An organic radical with 19 nuclei, in a field

An electron spin 1/2 has H = 400 Sᶻ + Σ A S·I (model values, MHz) with 1 × ¹⁴N (I = 1, A = 60), 2 × ²H (I = 1, A = 24), 2 × ¹H (I = 1/2, A = 8), 4 × ²H (I = 1, A = −12), 6 × ¹H (I = 1/2, A = −20) and 4 × ²H (I = 1, A = −40). Bound the lowest energy E at M = Sᶻ + Σ Iᶻ = −13/2, 1/2 and 21/2.

Bounds are rounded outwards (lower ones down, upper ones up), and the pieces' minima and the coefficients in Hψ/ψ are rounded down. Gains and percentages come from the printed bounds.

A star of bonds has no sign problem, so by Perron–Frobenius each group's total spin K is maximal in the lowest state, K = (1, 2, 1, 4, 3, 4). Give each a piece A S·K + βSᶻ − μm, with m = Sᶻ + Kᶻ. These sum to H − μM if Σβ = 400 + 5μ, and then E ≥ μM + the sum of their minima. Their lower Breit–Rabi levels are −A/4 − μm − ½√(A²(K+½)² + 2Aβm + β²), or AK/2 ± β/2 − μm in the stretched states m = ±(K+½). With μ = 0, β = (247, 120, 33, 0, 0, 0) gives E ≥ −159.853 − 87.609 − 21.346 − 24.000 − 30.000 − 80.000 = −402.808 at every M.

Barta's bound is E ≥ min Hψ/ψ for any ψ > 0, with the off-diagonal elements made negative. View a group as 2K qubits with n up, and take ψ = Π zⁿ. To the diagonal energy, flip-flops add −Σ|A|z(2K − n)/2 with the electron up, and −Σ|A|n/(2z) with it down.

M = −13/2. The basis state Sᶻ = −1/2, Kᶻ = (1, 2, 1, −3, −3, −4) gives E ≤ −(400 + 60×1 + 24×2 + 8×1 + 12×3 + 20×3 + 40×4)/2 = −386. With μ = 2 the minima are:
  A = 60, β = 216, at m = 1/2: −15 − 1 − ½√(90² + 12960 + 216²) ≥ −146.112
  A = 24, β = 102, at m = 3/2: −6 − 3 − ½√(60² + 7344 + 102²) ≥ −82.055
  A = 8, β = 29, at m = 1/2: −2 − 1 − ½√(12² + 232 + 29²) ≥ −20.443
  A = −12, β = 26, at m = −9/2 (stretched): −24 − 13 + 9 ≥ −28.000
  A = −20, β = 17, at m = −7/2 (stretched): −30 − 8.5 + 7 ≥ −31.500
  A = −40, β = 20, at m = −9/2 (stretched): −80 − 10 + 9 ≥ −81.000
So E ≥ −146.112 − 82.055 − 20.443 − 28.000 − 31.500 − 81.000 − 13 = −402.11. With z = (3.7, 3.7, 3.7, 0.99, 1, 1), Hψ/ψ is at least:
  electron up, Σn = 8: −420.72 + 141n₁ + 56.4n₂ + 18.8n₃ − 0.06n₄, least at (0, 0, 0, 8, 0, 0): −421.2
  electron down, Σn = 9: −276 − 38.109n₁ − 15.244n₂ − 5.082n₃ − 0.061n₄, least at (2, 4, 2, 1, 0, 0): −423.419
So E ≥ −423.419 by Barta. Diagonalizing 1741 states certifies [−390.556, −390.555], with ⟨Kᶻ⟩ ≈ (0.98, 1.98, 1.00, −3.08, −2.94, −3.96).

M = 1/2. The basis state Sᶻ = −1/2, Kᶻ = (1, 2, 1, 4, −3, −4) gives E ≤ −(400 + 60×1 + 24×2 + 8×1 − 12×4 + 20×3 + 40×4)/2 = −344. With μ = 5.9 the minima are:
  A = 60, β = 117, at m = 1/2: −15 − 2.95 − ½√(90² + 7020 + 117²) ≥ −102.817
  A = 24, β = 47, at m = 3/2: −6 − 8.85 − ½√(60² + 3384 + 47²) ≥ −62.791
  A = 8, β = 16, at m = 1/2: −2 − 2.95 − ½√(12² + 128 + 16²) ≥ −16.440
  A = −12, β = 104, at m = 3/2: 3 − 8.85 − ½√(54² − 3744 + 104²) ≥ −55.820
  A = −20, β = 77, at m = −5/2: 5 + 14.75 − ½√(70² + 7700 + 77²) ≥ −48.311
  A = −40, β = 68.5, at m = −7/2: 10 + 20.65 − ½√(180² + 19180 + 68.5²) ≥ −87.959
So E ≥ −102.817 − 62.791 − 16.440 − 55.820 − 48.311 − 87.959 + 2.95 = −371.188. With z = (2.81, 2.81, 2.81, 3, 1.67, 1.25), Hψ/ψ is at least:
  electron up, Σn = 15: −494.16 + 114.3n₁ + 45.72n₂ + 15.24n₃ + 12n₄ + 6.7n₅ + 5n₆, least at (0, 0, 0, 1, 6, 8): −401.96
  electron down, Σn = 16: −276 − 40.677n₁ − 16.271n₂ − 5.424n₃ + 4n₄ + 4.011n₅ + 4n₆, least at (2, 4, 2, 8, 0, 0): −401.286
So E ≥ −401.96 by Barta. Diagonalizing 4247 states certifies [−349.66, −349.65], with ⟨Kᶻ⟩ ≈ (0.97, 1.98, 1.00, 3.45, −2.58, −3.83).

M = 21/2. The basis state Sᶻ = −1/2, Kᶻ = (1, 2, 1, 4, 3, 0) gives E ≤ −(400 + 60×1 + 24×2 + 8×1 − 12×4 − 20×3)/2 = −204. With μ = 15 the minima are:
  A = 60, β = 64, at m = 1/2: −15 − 7.5 − ½√(90² + 3840 + 64²) ≥ −85.817
  A = 24, β = 17, at m = 3/2: −6 − 22.5 − ½√(60² + 1224 + 17²) ≥ −64.253
  A = 8, β = 8, at m = 1/2: −2 − 7.5 − ½√(12² + 64 + 8²) ≥ −17.747
  A = −12, β = 79, at m = 7/2: 3 − 52.5 − ½√(54² − 6636 + 79²) ≥ −74.605
  A = −20, β = 104, at m = 5/2: 5 − 37.5 − ½√(70² − 10400 + 104²) ≥ −68.956
  A = −40, β = 203, at m = 1/2: 10 − 7.5 − ½√(180² − 8120 + 203²) ≥ −125.455
So E ≥ −85.817 − 64.253 − 17.747 − 74.605 − 68.956 − 125.455 + 157.5 = −279.333. With z = (2.28, 4.53, 15.6, 12.1, 7.63, 4.32), Hψ/ψ is at least:
  electron up, Σn = 25: −1932.84 + 98.4n₁ + 66.36n₂ + 66.4n₃ + 66.6n₄ + 66.3n₅ + 66.4n₆, least at (0, 4, 2, 5, 6, 8): −272.6
  electron down, Σn = 26: −276 − 43.158n₁ − 14.65n₂ − 4.257n₃ + 5.504n₄ + 8.689n₅ + 15.37n₆, least at (2, 4, 2, 8, 6, 4): −271.784
So E ≥ −272.6 by Barta. Diagonalizing 323 states certifies [−236.856, −236.855], with ⟨Kᶻ⟩ ≈ (0.92, 1.94, 0.99, 3.89, 2.67, 0.50).

Each bound's distance from the upper end of E's enclosure, relative to that end's gain below the basis state. The last two bounds optimize a log ψ that is quadratic in the n's:
M | gain | pieces | Barta | quadratic, lower | quadratic, upper
−13/2 | 4.555 | 254% | 721% | −393.20 (58%) | −390.543 (0.26%)
1/2 | 5.65 | 381% | 926% | −354.21 (81%) | −349.52 (2.3%)
21/2 | 32.855 | 129% | 109% | −241.67 (15%) | −236.778 (0.23%)